Weighted clusters for a Kitaev–Heisenberg–Γ-type model on the square-octagon lattice, K = (−1, −1), J = 0.1, Γ = 1

Spins 1/2 with Pauli matrices σ = (X, Y, Z) sit on the infinite square-octagon lattice (4.8²). Its 2D cell has four sites (A1 to A4), and A3(0,−1) is A3 shifted by (0,−1) cells. Each cell's six bonds form two symmetry classes:
class 1, K₁ = −1: x-bonds A1–A2, A3–A4; y-bonds A1–A4, A2–A3 (making squares)
class 2, K₂ = −1: z-bonds A1–A3(0,−1), A2–A4(1,0) (making dimers)
H = Σ K σᵞᵢσᵞⱼ + J Σ σᵢ·σⱼ + Γ Σ (σᵅᵢσᵝⱼ + σᵝᵢσᵅⱼ) counts each bond once, with J = 0.1 and Γ = 1. Here γ is the bond's own axis, and α and β are the other two. Bound the ground-state energy per site, e.

Bounds are rounded outwards (lower ones down, upper ones up), and a tiny safety margin can shift even round values. Gaps and percentages come from the printed numbers.

Let k₁, k₂ be the means of ⟨σᵞσᵞ⟩ over each class, c₁, c₂ those of ⟨σ·σ⟩ over each class and g₁, g₂ those of ⟨σᵅσᵝ + σᵝσᵅ⟩ over each class. Then e = −k₁ − 0.5 k₂ + 0.1 c₁ + 0.05 c₂ + g₁ + 0.5 g₂. A symmetry that permutes the bonds' axes permutes X, Y and Z with them, by a rotation that includes time reversal if the permutation is odd. One bond is diagonal in Bell states, with levels 0.7, 1.1, −2.9, 1.1. Term by term, e ≥ −(3/2) × 2.9 = −4.3500.

Any state bounds e from above. These repeat a unit along the given cell vectors, perhaps with commuting or disjoint gates on top, so that interval arithmetic can evaluate them on the infinite lattice.
optimized unit | repeated by | e ≤
16 unentangled spins | (2,0) (1,−2) | −1.3465
16 spins with 24 commuting gates exp(−iθSᶻSᶻ), one a bond, in local axes | (2,0) (1,−2) | −1.8857
one 16-site cluster | (2,0) (1,−2) | −1.9014
one 16-site cluster joined by two 4-site gates | (2,0) (1,−2) | −1.9832

For Anderson's cluster bound, spread one cell's total couplings, −4 for k₁, −2 for k₂, 0.4 for c₁, 0.2 for c₂, 4 for g₁ and 2 for g₂, over the matching terms in a cluster, to make an operator W. Averaged over its symmetry copies, ⟨W⟩ = 4e in the ground state, so e ≥ λ/4 for its lowest eigenvalue λ. The weights can be tuned, and other terms added with weights that cancel over equivalent places, since neither changes that average. These are five of 32 clusters tried with tuned weights, each the best trade-off of bound and simplicity in its size range, except IV, picked as a weaker contrast:
I, A1 with its three neighbours and one further site: A1, A3(0,−1), A2, A4, A3
II, A1 with its three neighbours and three further sites: A1, A3(0,−1), A2, A4, A3, A2(−1,0), A4(1,0)
III, a class-1 square with its four neighbours: A1, A2, A3, A4, A1(0,1), A2(−1,0), A3(0,−1), A4(1,0)
IV, an octagon: A1, A2, A4(1,0), A1(1,0), A3(1,−1), A4(1,−1), A2(0,−1), A3(0,−1)
V, A1 with its three neighbours and six further sites: A1, A3(0,−1), A2, A4, A3, A1(0,1), A2(−1,0), A4(1,0), A2(0,−1), A4(0,−1)

The table has certified lower bounds on e, with the number of free weights in brackets. The gap is from a row's best bound to the best trial state's energy, relative to that energy's magnitude, 1.9832.
cluster | sites | bonds by class | equal weights | tuned weights | added pair terms | added four-site terms | gap | seconds
I | 5 | 4+1 | −2.5864 | −2.3605 (3) | −2.3017 (22) | −2.2968 (49) | 16% | 0.4
II | 7 | 4+3 | −2.2790 | −2.2519 (6) | −2.2296 (65) | not run | 12% | 4
III | 8 | 4+4 | −2.2354 | none free | −2.2296 (1) | not run | 12% | 0.1
IV | 8 | 4+4 | −3.0089 | none free | −3.0088 (2) | not run | 52% | 0.1
V | 10 | 6+4 | −2.3070 | −2.1786 (12) | not run | not run | 9.9% | 6
On V, tuned weights close 40% of the gap from −2.3070. The 7 sites of II beat the 8 of IV by 0.7792.

Number the sites of V from 1 to 10. Each row's terms share its weight evenly.
for | terms | equal weight | mean in a ground state of that W | tuned weight
k₁ | 1–3, 1–4 | −4/3 | 0.492 | −1.98
k₁ | 2–9, 2–10 | −4/3 | 0.649 | −0.34
k₁ | 3–5, 4–5 | −4/3 | 0.374 | −1.68
k₂ | 1–2 | −0.5 | 0.233 | −0.85
k₂ | 3–8, 4–7 | −1 | 0.660 | −0.94
k₂ | 5–6 | −0.5 | 0.740 | −0.21
c₁ | 1–3, 1–4 | 2/15 | 0.568 | 0.14
c₁ | 2–9, 2–10 | 2/15 | 0.520 | −0.17
c₁ | 3–5, 4–5 | 2/15 | 0.434 | 0.43
c₂ | 1–2 | 0.05 | 0.238 | 0.04
c₂ | 3–8, 4–7 | 0.1 | 0.548 | 0.16
c₂ | 5–6 | 0.05 | 0.681 | 0
g₁ | 1–3, 1–4 | 4/3 | −0.991 | 2.04
g₁ | 2–9, 2–10 | 4/3 | −1.253 | 0.56
g₁ | 3–5, 4–5 | 4/3 | −0.749 | 1.4
g₂ | 1–2 | 0.5 | −0.642 | 0.96
g₂ | 3–8, 4–7 | 1 | −1.299 | 0.8
g₂ | 5–6 | 0.5 | −1.508 | 0.24
Equal weights let g₁ be −1.253 on 2–9 but −0.749 on the equivalent 3–5. Tuning gives these two terms the weights 0.28 and 0.70, and both means become −0.950 in a mixture of the tuned W's lowest states. With these rounded weights, interval Cholesky factorization proves W ≥ −8.7145, so e ≥ −2.1787. The table's −2.1786 comes from a separate certificate, with the weights tuned to seven decimals.

The best lower bound is the table's entry for V with tuned weights, whose certificate isn't printed. So −2.1786 ≤ e ≤ −1.9832, which is 0.6367 to 0.8321 below the unentangled state's −1.3465. Diagonalizing 16 sites with periods (2,0) (1,−2) gives an uncertified −2.0301.
uncertified mean | optimum of cluster V | best trial state | difference × coefficient in e
k₁ | 0.4755 | 0.4518 | 0.0237
k₂ | 0.5434 | 0.4481 | 0.0477
c₁ | 0.5225 | 0.4895 | −0.0033
c₂ | 0.4661 | 0.3812 | −0.0042
g₁ | −0.9499 | −0.8963 | 0.0536
g₂ | −1.1139 | −0.9582 | 0.0779
The last column adds up to 0.1954, which is cluster V's gap.

Reusing cluster III, without added terms, at other values of Γ gives these bounds, beside some of its uncertified means:
Γ | e ≥ | g₁ | g₂
0.25 | −1.0942 | −0.82 | −1.28
0.5 | −1.4682 | −0.90 | −1.23
0.75 | −1.8501 | −0.93 | −1.21
1.25 | −2.6227 | −0.95 | −1.20
1.5 | −3.0113 | −0.95 | −1.20
2 | −3.7908 | −0.96 | −1.20
Used as a trial state at another Γ, the original ground state has energy e + (g₁ + 0.5 g₂)(Γ − 1), which can't be below that row's bound. Since e ≤ −1.9832, Γ = 2 gives g₁ + 0.5 g₂ ≥ (−3.7908 + 1.9832)/1 ≥ −1.808 and Γ = 0.25 gives g₁ + 0.5 g₂ ≤ (−1.0942 + 1.9832)/(−0.75) ≤ −1.185.